Casimir bounds for Cr₆Ni as a ring of 7

Sites 1…6 are Cr³⁺ (s = 3/2); site 7 is Ni²⁺ (s = 1). H = Σ J Sᵢ·Sⱼ over 7 bonds (model values, cm⁻¹):
J = 48 on 1–7, 6–7
J = 12 on 1–2, 2–3, 3–4, 4–5, 5–6
Bound E₀, the lowest of its 12,288 energies, by splitting H into solvable pieces.

Bounds are rounded outwards (lower ones down, upper ones up). Gaps, the slack and its shares come from the printed numbers.

If H is a sum of pieces, E₀ is at least the sum of their lowest eigenvalues. S(A) sums the spins on the sites A, so S(A)² = Σ s(s+1) + 2Σ Sᵢ·Sⱼ. Two such spins of sizes a and b, coupled to c (written a ⊗ b → c), have S(A)·S(B) = [c(c+1) − a(a+1) − b(b+1)]/2. Images are under (1 6)(2 5)(3 4).

Minimizing each bond, E₀ ≥ −5×12×(3/2)×(3/2 + 1) − 2×48×1×(3/2 + 1) = −465. That would need S₂·S(1,3) = −2×3.75 = −7.5, below its minimum −6.

A star is a site with some of its neighbours. A linear program shares the couplings among stars:
  6 S₁·S(2,7) ≥ −6×(3/2)×(5/2 + 1) = −31.5; likewise S₆·S(5,7)
  6 S₂·S(1,3) ≥ −6×(3/2)×(3 + 1) = −36; likewise S₅·S(4,6)
  6 S₃·S(2,4) ≥ −6×(3/2)×(3 + 1) = −36; likewise S₄·S(3,5)
  42 S₇·S(1,6) ≥ −42×1×(3 + 1) = −168
Pairs in several pieces get their full J: 2×6 = 12 on 1–2, 2–3, 3–4; 42 + 6 = 48 on 1–7 (and pairs equivalent by symmetry). So E₀ ≥ −2×31.5 − 2×36 − 2×36 − 168 = −375.

S(A)², S(B)² and S(A)·S(B) commute, so mixed pieces are solvable too, bonded or not:
  −2.1 S₁·S(3,4,5,6) + 1.6 S(3,4,5,6)² is least at 3/2 ⊗ 0 → 3/2: −2.1×0 + 1.6×0 = 0 [2 images]
  −1.3 S₁·S(3,6) + 0.35 S(3,6)² is least at 3/2 ⊗ 2 → 7/2: −1.3×3 + 0.35×6 = −1.8 [2 images]
  6 S₂·S(1,3) + 1.5 S(1,3)² is least at 3/2 ⊗ 3 → 3/2: 6×(−6) + 1.5×12 = −18 [2 images]
  −2.8 S₃·S(1,5) + 1.05 S(1,5)² is least at 3/2 ⊗ 2 → 7/2: −2.8×3 + 1.05×6 = −2.1 [2 images]
  2.8 S₃·S(2,4) + 0.7 S(2,4)² is least at 3/2 ⊗ 3 → 3/2: 2.8×(−6) + 0.7×12 = −8.4 [2 images]
  −1.8 S₃·S(5,6) + 1.4 S(5,6)² is least at 3/2 ⊗ 0 → 3/2: −1.8×0 + 1.4×0 = 0 [2 images]
  48 S₇·S(1,6) + 3.4 S(1,6)² is least at 1 ⊗ 3 → 2: 48×(−4) + 3.4×12 = −151.2
Pairs in several pieces get their full J: 6 + 3.2 + 2.8 = 12 on 1–2, 2–3; 3.2 + 3 − 1.3 − 2.1 − 2.8 = 0 on 1–3; 3.2 + 0.7 − 1.8 − 2.1 = 0 on 1–4; 2.1 − 2.1 = 0 on 1–5; 6.8 − 2×1.3 − 2×2.1 = 0 on 1–6; 3.2 + 1.4 − 1.8 − 2.8 = 0 on 2–4; 2×3.2 + 2×2.8 = 12 on 3–4 (and pairs equivalent by symmetry). Subtract the squares' s(s+1) terms, 39.6×3.75 = 148.5. So E₀ ≥ −2×1.8 − 2×18 − 2×2.1 − 2×8.4 − 151.2 − 148.5 = −360.3.

Any state's mean energy bounds E₀ from above. A collinear state with 2, 4, 7 down frustrates 5–6 and gives −2×72 − 4×27 + 27 = −225. In a coupled state Sᵢ acts as gᵢS(A) (projection theorem), with g = 1 at first. Joining A to B adds the energy K times the product S(A)·S(B), where K = Σ J gᵢgⱼ over the bonds between them:
  Align S(1,6) to 3: g = 1/2.
  Align S(3,5) to 3: g = 1/2.
  S(1,6) with S₇, 3 ⊗ 1 → 2: product (6 − 12 − 2)/2 = −4, K = 2×48×(1/2) = 48, energy −192; g scales by (12 − 4)/6 = 4/3 and −1/3.
  S(1,6,7) with S₂, 2 ⊗ 3/2 → 3/2: product (3.75 − 6 − 3.75)/2 = −3, K = 12×(2/3) = 8, energy −24; g scales by (6 − 3)/3.75 = 4/5 and 1/5.
  S(1,2,6,7) with S₄, 3/2 ⊗ 3/2 → 3: product (12 − 3.75 − 3.75)/2 = 2.25, K = 0, energy 0; g scales by 1/2 and 1/2.
  S(1,2,4,6,7) with S(3,5), 3 ⊗ 3 → 0: product (0 − 12 − 12)/2 = −12, K = 12×(1/10)×(1/2) + 2×12×(1/2)×(1/2) + 12×(4/15)×(1/2) = 8.2, energy −98.4.
So E₀ ≤ −192 − 24 − 98.4 = −314.4, with S = 0.

method | certified E₀ | relative gap to −342.29
7 bonds | ≥ −465.00 | 36%
+ 7 stars | ≥ −375.00 | 9.6%
13 pieces as above | ≥ −360.30 | 5.3%
best mixed pieces found (0.2 s) | ≥ −360.04 | 5.2%
SDP, ⟨O†O⟩ ≥ 0 for O linear in the spins (12 moments, <0.1 s) | ≥ −449.74 | 31%
SDP, O quadratic (135 moments, 0.1 s) | ≥ −345.56 | 0.96%
collinear | ≤ −225.00 | 34%
coupled | ≤ −314.40 | 8.1%
diagonalization (blocks ≤ 336, 0.3 s) | −342.30 to −342.29 | 0

Uncertified ⟨Sᵢ·Sⱼ⟩, averaged over images, in the ground state (coupled state in brackets): −2.81 (−1.80) on 1–2, −1.94 (−2.00) on 1–7, −2.17 (−1.80) on 2–3, −3.06 (−3.00) on 3–4. The last split's slack, −342.29 + 360.3 = 18.01, divides among its pieces by how far their means in that state (from unrounded correlations) exceed their minima:
piece | mean | minimum | share with images
48 S₇·S(1,6) + 3.4 S(1,6)² | −147.56 | −151.2 | 20%
6 S₂·S(1,3) + 1.5 S(1,3)² | −16.23 | −18 | 20%
−2.8 S₃·S(1,5) + 1.05 S(1,5)² | −0.47 | −2.1 | 18%
−2.1 S₁·S(3,4,5,6) + 1.6 S(3,4,5,6)² | 1.4 | 0 | 16%
−1.8 S₃·S(5,6) + 1.4 S(5,6)² | 1.12 | 0 | 12%
−1.3 S₁·S(3,6) + 0.35 S(3,6)² | −1.06 | −1.8 | 8%
2.8 S₃·S(2,4) + 0.7 S(2,4)² | −7.87 | −8.4 | 6%

Diagonalization finds S = 0 for the ground state. It puts other total spins, led by 1, above −339.37, so at least 2.92 cm⁻¹ higher.